# Turning a rounded numerical certificate into a proof: one N–N σ bond and one lone pair of dinitrogen trioxide with the three bonds at N3 each 16° out of plane

Dinitrogen trioxide (N₂O₃, SMILES O=N[N+](=O)[O-], with its heavy atoms numbered from the left), with the three bonds at N3 each 16° out of plane. Bond lengths in Å: N2–N3 1.65. We keep 4 electrons in 3 localized RHF/6-31G orbitals, and freeze the other 34. Filled in the mean field: 1 = σ(N2–N3), 2 = p(O4). Empty: 3 = σ*(N2–N3).

H = Σ h_pq E_pq + ½ Σ (pq|rs) (E_pq E_rs − δ_qr E_ps), where E_pq = a†_p↑ a_q↑ + a†_p↓ a_q↓. It is defined by these rounded integrals, in units of 5 millihartree, with h_pq = h_qp and (pq|rs) = (qp|rs) = (rs|pq). Any others are zero.
h11 = −456, h22 = −397, h33 = −285, h12 = 24, h13 = 39, h23 = 6
(11|11) = 139, (11|22) = 65, (11|33) = 114, (22|22) = 151, (22|33) = 61, (33|33) = 113
(12|12) = 1, (13|13) = 32, (23|23) = 5
(11|12) = −1, (11|13) = −20, (11|23) = 8, (22|12) = −5, (22|13) = −9, (22|23) = −16, (33|12) = 2, (33|13) = 3, (33|23) = 9
(12|13) = 5, (12|23) = 1, (13|23) = 3

Proved bounds are rounded outwards, and the gaps between them come from the printed numbers. Means, estimates and other approximate numbers below are rounded one at a time, so a list of them can miss its exact total in the last digit, and one that shows as zero may just be small.

Let E be the lowest energy of 4 electrons with total spin 0. A numerical solver can find a sum of squares that nearly equals H − L, but its output is inexact, so it proves nothing as it stands. The aim is to repair it while giving up as little of L as possible. We keep very few digits here, so that the cost of each step shows.

## A trial state

H is small enough to diagonalize numerically, so we use the ground state and its energy to choose a short trial state, allowing up to nine configurations and 30 determinants in all. For an upper bound, mix these configurations, where |↑↓2⟩ means a†_1↑ a†_2↓ a†_3↑ a†_3↓ acting on the vacuum, and so on:
φ1 = |220⟩
φ2 = |022⟩
φ3 = |↑↓2⟩ − |↓↑2⟩
φ4 = |202⟩
φ5 = |↑2↓⟩ − |↓2↑⟩
The determinant |220⟩ has the energy −2·456 − 2·397 + 139 + 151 + 4·65 − 2·1 = −1158. By the Slater–Condon rules, the lower triangle of ⟨φi|H + 1158|φj⟩ is
φ1: 0
φ2: 32, 292
φ3: −6, 40, 454
φ4: 5, 1, 48, 320
φ5: 0, 46, 6, −2, 332
Take ψ = 100 φ1 − 11 φ2 + 2 φ3 − 2 φ4 + φ5. Then ⟨ψ|H + 1158|ψ⟩ = −39120 and ⟨ψ|ψ⟩ = 10135, so E ≤ −1158 − 39120/10135 ≤ −1161.85.

## The solver's answer

Let e_pqrs = E_pq E_rs − δ_qr E_ps, n_p = E_pp and T_pq = E_pq + E_qp, with numbers in place of subscripts, as in e1123, let N count the electrons, and let S² be the square of their total spin. P_pp = a_p↓ a_p↑ and P_pq = a_q↓ a_p↑ + a_p↓ a_q↑ remove singlet pairs. R_pq = (√2 a_q↑ a_p↑, a_q↓ a_p↑ + a_q↑ a_p↓, √2 a_q↓ a_p↓) removes a triplet pair. Products of vectors are summed over their components. We give the solver a small penalty, refined over three runs, that favours using fewer operators. Here we let the solver use only the P and R and their adjoints. The solver says that H − L ≈ Σ G_XY X†Y + Z, with L = −1161.89, where
Z = (N − 4)(−54.4 + 32.2 n1 + 27.1 n2 − 42.5 n3 + 18.2 T12 − 6.6 T13 + 5.7 T23) + 8.9 S²
vanishes on the states in question. G should be positive semidefinite, which would make the first part a sum of squares. It has these blocks, shown by their lower triangles.

Block 1:
P11: 2.7
P22: 0.4, 0.1
P33: 23.7, 3.8, 210.5
P12: 0.6, 0.1, 5.1, 0.1
P13: 1, 0.2, 8.5, 0.2, 0.3
P23: 0.5, 0.1, 4.1, 0.1, 0.2, 0.1

Block 2:
P11†: 85.2
P22†: 0.6, 110.1
P33†: 8.3, 1.2, 0.9
P12†: −19.7, −23.3, −2.1, 9.9
P13†: −14.4, 0.8, 1.1, 3.5, 84.5
P23†: 4.5, −21.7, −0.7, −0.8, −6.8, 47.3

Block 3:
R12†: 0.1
R13†: −1.3, 43.9
R23†: 1.7, −9.6, 33.5

## What is wrong with it

First, the identity isn't exact. To find the error ε = H − L − Z − Σ G X†Y, put everything in normal order, using
P_pr†P_qs = e_pqrs + e_psrq, halved for each P with two equal indices
R_pr†R_qs = e_pqrs − e_psrq
The adjoints of P and R give the same two-electron terms, along with one-electron terms and constants from their commutators. An operator and its adjoint have the same mean in a real state, so we count them together. For example, here are a few coefficients in H, less those in Z and in each block that has them:
e1122: 65 − 54.85 − 0.1 − 9.9 − 0.1 = 0.05
e1123: 16 − 11.4 − 0.4 − 7 + 2.6 = −0.2
e1133: 114 + 14.75 − 0.3 − 84.5 − 43.9 = 0.05
e2233: 61 + 19.85 − 0.1 − 47.3 − 33.5 = −0.05
e3333: 56.5 + 49.175 − 105.25 − 0.45 = −0.025
Altogether,
ε = −0.31 − 0.075 E11 + 0.125 E22 + 0.6 E23 + 0.125 E33 + 0.025 e1111 − 0.2 e1112 + 0.05 e1122 − 0.2 e1123 + 0.05 e1133 − 0.025 e2222 − 0.2 e2223 − 0.05 e2233 − 0.2 e2333 − 0.025 e3333

Second, an optimal G has eigenvalues at zero, and rounding pushes some of them below it. The blocks' lowest eigenvalues, rounded down and checked exactly, are −0.093, −0.022 and −0.003.

## The crudest repair

The mean of each E is at most 2 in size, and that of each e at most 4. Adding up the sizes of the coefficients gives ε ≥ −0.31 − 2·0.925 − 4·1.025 = −6.26. A block whose lowest eigenvalue is −η is at least −η Σ X†X, and each X†X is at most its largest eigenvalue:
block 1: Σ X†X ≤ 1 + 1 + 1 + 2 + 2 + 2 = 9
block 2: Σ X†X ≤ 1 + 1 + 1 + 2 + 2 + 2 = 9
block 3: Σ X†X ≤ 6 + 6 + 6 = 18
So E ≥ −1161.89 − 6.26 − 9·0.093 − 9·0.022 − 18·0.003 = −1169.239.

## Using the number of pairs

That allows every term of ε to be as bad as the limits of 2 and 4 permit, all at once, although its mean in ψ is only about −0.01. A better way is to treat ε like a Hamiltonian. For a fixed number of particles it is a constant plus a sum over pairs, with its one-particle part shared among each particle's partners. So it is at least that constant, plus the number of singlet pairs times the lowest singlet eigenvalue of that two-particle matrix, and the same for triplets. Here the electrons form 3 singlet and 3 triplet pairs, and the 2 holes 1 and 0. With the eigenvalues rounded down,
by electrons, ε ≥ −0.31 − 3·0.112 + 3·0.033 = −0.547
by holes, ε ≥ 0.19 − 0.342 = −0.152

The same method applies to the sum of the terms −η Σ X†X, whose mean in ψ is about −0.39. By electrons, it is at least −0.252 − 3·0.174 + 3·0.05 = −0.624. By holes, it is at least −0.837 + 0.328 = −0.509. So E ≥ −1161.89 − 0.152 − 0.509 = −1162.551.

## Letting the pair blocks absorb the errors

An error only matters in the directions where G is nearly zero. Elsewhere G can absorb it for nothing. The blocks of P and R are themselves a two-particle matrix for electrons, and those of their adjoints are one for holes. So add ε, and the terms −η Σ X†X of all the other blocks, to one of these before taking its lowest eigenvalues.
With block 1, by electrons, the sum is at least −0.562 − 3·0.088 + 3·0.083 = −0.577.
With blocks 2 and 3, by holes, the sum is at least −0.647 + 0.239 = −0.408.
So E ≥ −1161.89 − 0.408 = −1162.298.
We try the remaining repairs only by holes.

## Raising only the cheap diagonal entries

Adding η to every diagonal entry of a block costs η times the mean of Σ X†X. It may be cheaper to raise only the entries that its negative directions need, and among those to prefer an X†X with a small mean in ψ.
In block 1 the means are about 0.99, 1.00, 0.01, 1.98, 0.00 and 0.02. Adding 0.07 for P11, 0.04 for P22, 0.05 for P12, 0.28 for P13 and 0.11 for P23 makes it positive.
With these in place of the terms in η, the sum by holes is at least −0.8 + 0.419 = −0.381. So E ≥ −1161.89 − 0.381 = −1162.271.

## Writing out the squares instead

Another way to make a block positive is to write it as explicit squares. Complete the square on its largest diagonal entry, round the coefficients, and repeat until only rounding errors are left. Squares are positive however they are rounded, and what is left of the block joins ε.
block 1: 211|P33 + 0.11 P11 + 0.02 P22 + 0.02 P12 + 0.04 P13 + 0.02 P23|²
With no terms in η, the sum by holes is then at least −0.1603 − 1.202 = −1.3623. So E ≥ −1161.89 − 1.3623 = −1163.2523.

## What each repair costs

| repair | loss from L, in millihartree |
| --- | --- |
| adding up the sizes | 36.7 |
| counting pairs | 3.31 |
| absorbing the errors | 2.04 |
| raising only the cheap entries | 1.91 |
| writing out the squares | 6.81 |

## Result

So, rounding outwards, −1162.28 ≤ E ≤ −1161.85 is proved for this Hamiltonian. The window is 0.43 wide (about 2.1 millihartree). Diagonalizing in floating point gives E ≈ −1161.89, which isn't part of the proof.

# The same method for one N–N σ bond and one lone pair of dinitrogen trioxide with the three bonds at N3 each 24° out of plane

Dinitrogen trioxide (N₂O₃, SMILES O=N[N+](=O)[O-], with its heavy atoms numbered from the left), with the three bonds at N3 each 24° out of plane. Bond lengths in Å: N2–N3 1.66. We keep 4 electrons in 3 localized RHF/6-31G orbitals, and freeze the other 34. Filled in the mean field: 1 = σ(N2–N3), 2 = p(O4). Empty: 3 = σ*(N2–N3).

H = Σ h_pq E_pq + ½ Σ (pq|rs) (E_pq E_rs − δ_qr E_ps), where E_pq = a†_p↑ a_q↑ + a†_p↓ a_q↓. It is defined by these rounded integrals, in units of 5 millihartree, with h_pq = h_qp and (pq|rs) = (qp|rs) = (rs|pq). Any others are zero.
h11 = −454, h22 = −398, h33 = −277, h12 = 22, h13 = 41, h23 = 7
(11|11) = 139, (11|22) = 66, (11|33) = 105, (22|22) = 153, (22|33) = 59, (33|33) = 111
(12|12) = 1, (13|13) = 28, (23|23) = 3
(11|12) = −1, (11|13) = −26, (11|23) = 5, (22|12) = −4, (22|13) = −7, (22|23) = −14, (33|12) = 2, (33|13) = 5, (33|23) = 8
(12|13) = 3, (12|23) = 1, (13|23) = 2

Let E be the lowest energy of 4 electrons with total spin 0.

## A trial state

H is small enough to diagonalize numerically, so we use the ground state and its energy to choose a short trial state, allowing up to nine configurations and 30 determinants in all. For an upper bound, mix these configurations, where |↑↓2⟩ means a†_1↑ a†_2↓ a†_3↑ a†_3↓ acting on the vacuum, and so on:
φ1 = |220⟩
φ2 = |022⟩
φ3 = |↑↓2⟩ − |↓↑2⟩
φ4 = |↑2↓⟩ − |↓2↑⟩
The determinant |220⟩ has the energy −2·454 − 2·398 + 139 + 153 + 4·66 − 2·1 = −1150. By the Slater–Condon rules, the lower triangle of ⟨φi|H + 1150|φj⟩ is
φ1: 0
φ2: 28, 294
φ3: −4, 40, 438
φ4: 0, 62, 0, 310
Take ψ = 50 φ1 − 5 φ2 + φ3 + φ4. Then ⟨ψ|H + 1150|ψ⟩ = −7322 and ⟨ψ|ψ⟩ = 2529, so E ≤ −1150 − 7322/2529 ≤ −1152.89.

## The solver's answer

Here we let the solver use only the P and R and their adjoints. The solver says that H − L ≈ Σ G_XY X†Y + Z, with L = −1152.95, where
Z = (N − 4)(−67.9 + 27.5 n1 + 32.9 n2 − 39.2 n3 + 18.5 T12 − 5.5 T13 + 5.7 T23) + 8.8 S²
vanishes on the states in question. G should be positive semidefinite, which would make the first part a sum of squares. It has these blocks, shown by their lower triangles.

Block 1:
P11: 2
P22: 0.3, 0
P33: 20, 2.7, 201.7
P12: 0.4, 0.1, 3.9, 0.1
P13: 0.9, 0.1, 9.5, 0.2, 0.4
P23: 0.2, 0, 2, 0, 0.1, 0

Block 2:
P11†: 95.2
P22†: 0.7, 100.4
P33†: 8, 0.3, 0.8
P12†: −19.9, −22.5, −1.9, 9.8
P13†: −21.5, 0.9, 1, 0.9, 78.5
P23†: 2.8, −19.8, 0.2, −0.3, −7.3, 40.7

Block 3:
R12†: 0.1
R13†: −1.9, 42.1
R23†: 1.3, −9.2, 28.9

## What is wrong with it

First, the identity isn't exact.
For example, here are a few coefficients in H, less those in Z and in each block that has them:
e1123: 10 − 11.4 − 0.4 − 1.8 + 3.8 = 0.2
e1133: 105 + 16.1 − 0.4 − 78.5 − 42.1 = 0.1
e1233: 4 − 37 − 0.2 + 14.6 + 18.4 = −0.2
e2233: 59 + 10.7 − 40.7 − 28.9 = 0.1
e3333: 55.5 + 45.8 − 100.85 − 0.4 = 0.05
Altogether,
ε = 0.35 − 0.1 E11 + 0.4 E12 − 0.4 E13 − 0.1 E22 − 0.6 E23 − 0.3 E33 + 0.2 e1113 + 0.2 e1123 + 0.1 e1133 − 0.2 e1222 − 0.2 e1233 + 0.2 e1322 + 0.2 e2223 + 0.1 e2233 + 0.2 e2333 + 0.05 e3333

Second, an optimal G has eigenvalues at zero, and rounding pushes some of them below it. The blocks' lowest eigenvalues, rounded down and checked exactly, are −0.089, −0.032 and −0.015.

## The crudest repair

Adding up the sizes of the coefficients gives ε ≥ 0.35 − 2·1.9 − 4·1.65 = −10.05. A block whose lowest eigenvalue is −η is at least −η Σ X†X, and each X†X is at most its largest eigenvalue:
block 1: Σ X†X ≤ 1 + 1 + 1 + 2 + 2 + 2 = 9
block 2: Σ X†X ≤ 1 + 1 + 1 + 2 + 2 + 2 = 9
block 3: Σ X†X ≤ 6 + 6 + 6 = 18
So E ≥ −1152.95 − 10.05 − 9·0.089 − 9·0.032 − 18·0.015 = −1164.359.

## Using the number of pairs

That allows every term of ε to be as bad as the limits of 2 and 4 permit, all at once, although its mean in ψ is only about −0.04. A better way is to treat ε like a Hamiltonian. Here the electrons form 3 singlet and 3 triplet pairs, and the 2 holes 1 and 0. With the eigenvalues rounded down,
by electrons, ε ≥ 0.35 − 3·0.19 − 3·0.094 = −0.502
by holes, ε ≥ 0.25 − 0.4 = −0.15

The same method applies to the sum of the terms −η Σ X†X, whose mean in ψ is about −0.39. By electrons, it is at least −0.558 − 3·0.118 + 3·0.094 = −0.63. By holes, it is at least −0.801 + 0.292 = −0.509. So E ≥ −1152.95 − 0.15 − 0.509 = −1153.609.

## Letting the pair blocks absorb the errors

The blocks of P and R are themselves a two-particle matrix for electrons, and those of their adjoints are one for holes. So add ε, and the terms −η Σ X†X of all the other blocks, to one of these before taking its lowest eigenvalues.
With block 1, by electrons, the sum is at least −0.208 − 3·0.098 = −0.502.
With blocks 2 and 3, by holes, the sum is at least −0.551 + 0.14 = −0.411.
So E ≥ −1152.95 − 0.411 = −1153.361.
We try the remaining repairs only by holes.

## Raising only the cheap diagonal entries

In block 1 the means are about 0.99, 1.00, 0.01, 1.98, 0.00 and 0.02. Adding 0.01 for P11, 0.11 for P22, 0.03 for P12, 0.22 for P13 and 0.11 for P23 makes it positive.
With these in place of the terms in η, the sum by holes is at least −0.59 + 0.254 = −0.336. So E ≥ −1152.95 − 0.336 = −1153.286.

## Writing out the squares instead

block 1: 202|P33 + 0.1 P11 + 0.01 P22 + 0.02 P12 + 0.05 P13 + 0.01 P23|²
With no terms in η, the sum by holes is then at least −0.3022 + 0.098 = −0.2042. So E ≥ −1152.95 − 0.2042 = −1153.1542.

## What each repair costs

| repair | loss from L, in millihartree |
| --- | --- |
| adding up the sizes | 57.0 |
| counting pairs | 3.30 |
| absorbing the errors | 2.06 |
| raising only the cheap entries | 1.68 |
| writing out the squares | 1.02 |

## Result

So, rounding outwards, −1153.16 ≤ E ≤ −1152.89 is proved for this Hamiltonian. The window is 0.27 wide (about 1.4 millihartree). Diagonalizing in floating point gives E ≈ −1152.95, which isn't part of the proof.

# The same method for 4 electrons in 3 orbitals of dinitrogen trioxide with the three bonds at N3 each 32° out of plane

Dinitrogen trioxide (N₂O₃, SMILES O=N[N+](=O)[O-], with its heavy atoms numbered from the left), with the three bonds at N3 each 32° out of plane. Bond lengths in Å: O1–N2 1.16; N2–N3 1.65. We keep 4 electrons in 3 localized RHF/6-31G orbitals, and freeze the other 34. Filled in the mean field: 1 = p(N2) − sp(N3), 2 = p(O4). Empty: 3 = σ*(O1–N2–N3).

H = Σ h_pq E_pq + ½ Σ (pq|rs) (E_pq E_rs − δ_qr E_ps), where E_pq = a†_p↑ a_q↑ + a†_p↓ a_q↓. It is defined by these rounded integrals, in units of 5 millihartree, with h_pq = h_qp and (pq|rs) = (qp|rs) = (rs|pq). Any others are zero.
h11 = −443, h22 = −399, h33 = −261, h12 = −19, h13 = −38, h23 = 5
(11|11) = 144, (11|22) = 66, (11|33) = 88, (22|22) = 157, (22|33) = 57, (33|33) = 111
(13|13) = 18, (23|23) = 1
(11|12) = 1, (11|13) = 28, (11|23) = 1, (22|12) = 3, (22|13) = 4, (22|23) = −7, (33|12) = −1, (33|13) = −8, (33|23) = 4
(12|13) = 1, (13|23) = −1

Let E be the lowest energy of 4 electrons with total spin 0.

## A trial state

H is small enough to diagonalize numerically, so we use the ground state and its energy to choose a short trial state, allowing up to nine configurations and 30 determinants in all. For an upper bound, mix these configurations, where |↑↓2⟩ means a†_1↑ a†_2↓ a†_3↑ a†_3↓ acting on the vacuum, and so on:
φ1 = |220⟩
φ2 = |022⟩
φ3 = |↑↓2⟩ − |↓↑2⟩
The determinant |220⟩ has the energy −2·443 − 2·399 + 144 + 157 + 4·66 = −1119. By the Slater–Condon rules, the lower triangle of ⟨φi|H + 1119|φj⟩ is
φ1: 0
φ2: 18, 293
φ3: 2, −34, 406
Take ψ = 100 φ1 − 6 φ2 − φ3. Then ⟨ψ|H + 1119|ψ⟩ = −11454 and ⟨ψ|ψ⟩ = 10038, so E ≤ −1119 − 11454/10038 ≤ −1120.14.

## The solver's answer

Here we let the solver use only the P and R and their adjoints. The solver says that H − L ≈ Σ G_XY X†Y + Z, with L = −1120.2, where
Z = (N − 4)(−165.4 + 65.2 n2 − 14.7 n3 − 2.5 T12 + 4.4 T13 − 0.2 T23) + 1.5 S²
vanishes on the states in question. G should be positive semidefinite, which would make the first part a sum of squares. It has these blocks, shown by their lower triangles.

Block 1:
P11: 0.6
P22: 0.1, 0
P33: 9, 1.1, 142
P12: −0.1, 0, −1.2, 0
P13: −0.8, −0.1, −13.3, 0.1, 1.2
P23: 0.3, 0, 4, 0, −0.4, 0.1

Block 2:
R12: 0
R13: −0.3, 18.2
R23: 0.1, −4.4, 1

Block 3:
P11†: 145.7
P22†: −0.1, 28.9
P33†: 9, −0.1, 0.6
P12†: 3.6, 5.5, 0.2, 1.5
P13†: 24.5, 0.1, 0.9, 1, 60.2
P23†: 0.7, −6.8, 0.2, −0.1, 0.6, 4.8

Block 4:
R12†: 0
R13†: 0.4, 23.7
R23†: 0.1, 5.6, 1.3

## What is wrong with it

First, the identity isn't exact.
For example, here are a few coefficients in H, less those in Z and in each block that has them:
e1133: 88 + 15.45 − 1.2 − 18.2 − 60.2 − 23.7 = 0.15
e1233: −2 + 5 + 0.8 + 8.8 − 1.2 − 11.2 = 0.2
e1322: 8 − 8.8 + 0.2 + 0.2 + 0.2 = −0.2
e2233: 57 − 49.75 − 0.1 − 1 − 4.8 − 1.3 = 0.05
e2332: 1 + 1.5 − 0.1 + 1 − 4.8 + 1.3 = −0.1
Altogether,
ε = 0.4 − 0.225 E11 + 0.4 E13 − 0.025 E22 − 0.225 E33 − 0.025 e1111 − 0.2 e1113 + 0.05 e1122 + 0.15 e1133 − 0.2 e1223 + 0.2 e1233 − 0.2 e1322 − 0.025 e2222 + 0.05 e2233 − 0.1 e2332 + 0.025 e3333

Second, an optimal G has eigenvalues at zero, and rounding pushes some of them below it. The blocks' lowest eigenvalues, rounded down and checked exactly, are −0.108, −0.072, −0.078 and −0.024.

## The crudest repair

Adding up the sizes of the coefficients gives ε ≥ 0.4 − 2·0.875 − 4·1.225 = −6.25. A block whose lowest eigenvalue is −η is at least −η Σ X†X, and each X†X is at most its largest eigenvalue:
block 1: Σ X†X ≤ 1 + 1 + 1 + 2 + 2 + 2 = 9
block 2: Σ X†X ≤ 6 + 6 + 6 = 18
block 3: Σ X†X ≤ 1 + 1 + 1 + 2 + 2 + 2 = 9
block 4: Σ X†X ≤ 6 + 6 + 6 = 18
So E ≥ −1120.2 − 6.25 − 9·0.108 − 18·0.072 − 9·0.078 − 18·0.024 = −1129.852.

## Using the number of pairs

That allows every term of ε to be as bad as the limits of 2 and 4 permit, all at once, although its mean in ψ is only about 0.00. A better way is to treat ε like a Hamiltonian. Here the electrons form 3 singlet and 3 triplet pairs, and the 2 holes 1 and 0. With the eigenvalues rounded down,
by electrons, ε ≥ 0.4 − 3·0.266 − 3·0.1 = −0.698
by holes, ε ≥ 0.6 − 0.862 = −0.262

The same method applies to the sum of the terms −η Σ X†X, whose mean in ψ is about −0.94. By electrons, it is at least −1.134 − 3·0.12 + 3·0.06 = −1.314. By holes, it is at least −2.268 + 1.14 = −1.128. So E ≥ −1120.2 − 0.262 − 1.128 = −1121.59.

## Letting the pair blocks absorb the errors

The blocks of P and R are themselves a two-particle matrix for electrons, and those of their adjoints are one for holes. So add ε, and the terms −η Σ X†X of all the other blocks, to one of these before taking its lowest eigenvalues.
With blocks 1 and 2, by electrons, the sum is at least −0.734 − 3·0.131 + 3·0.158 = −0.653.
With blocks 3 and 4, by holes, the sum is at least −1.668 + 0.83 = −0.838.
So E ≥ −1120.2 − 0.653 = −1120.853.
We try the remaining repairs only by electrons.

## Raising only the cheap diagonal entries

In block 3 the means are about 0.00, 0.00, 1.00, 0.00, 0.00 and 0.00. Adding 0.16 for P12† makes it positive.
In block 4 the means are about 0.00, 0.00 and 0.00. Adding 0.02 for R12† and 0.03 for R23† makes it positive.
With these in place of the terms in η, the sum by electrons is at least −0.22 − 3·0.221 + 3·0.06 = −0.703. So E ≥ −1120.2 − 0.703 = −1120.903.

## Writing out the squares instead

block 3: 146|P11† + 0.06 P33† + 0.02 P12† + 0.17 P13†|² + 56|P13† − 0.01 P33† + 0.01 P12† + 0.01 P23†|² + 28.9|P22† + 0.19 P12† − 0.24 P23†|² + 3.13|P23† + 0.07 P33† + 0.39 P12†|²
block 4: 23.7|R13† + 0.02 R12† + 0.24 R23†|²
With no terms in η, the sum by electrons is then at least −0.500143 − 3·1.385 − 3·0.201 = −5.258143. So E ≥ −1120.2 − 5.258143 = −1125.458143.

## What each repair costs

| repair | loss from L, in millihartree |
| --- | --- |
| adding up the sizes | 48.3 |
| counting pairs | 6.95 |
| absorbing the errors | 3.27 |
| raising only the cheap entries | 3.51 |
| writing out the squares | 26.3 |

## Result

So, rounding outwards, −1120.86 ≤ E ≤ −1120.14 is proved for this Hamiltonian. The window is 0.72 wide (about 3.6 millihartree). Diagonalizing in floating point gives E ≈ −1120.20, which isn't part of the proof.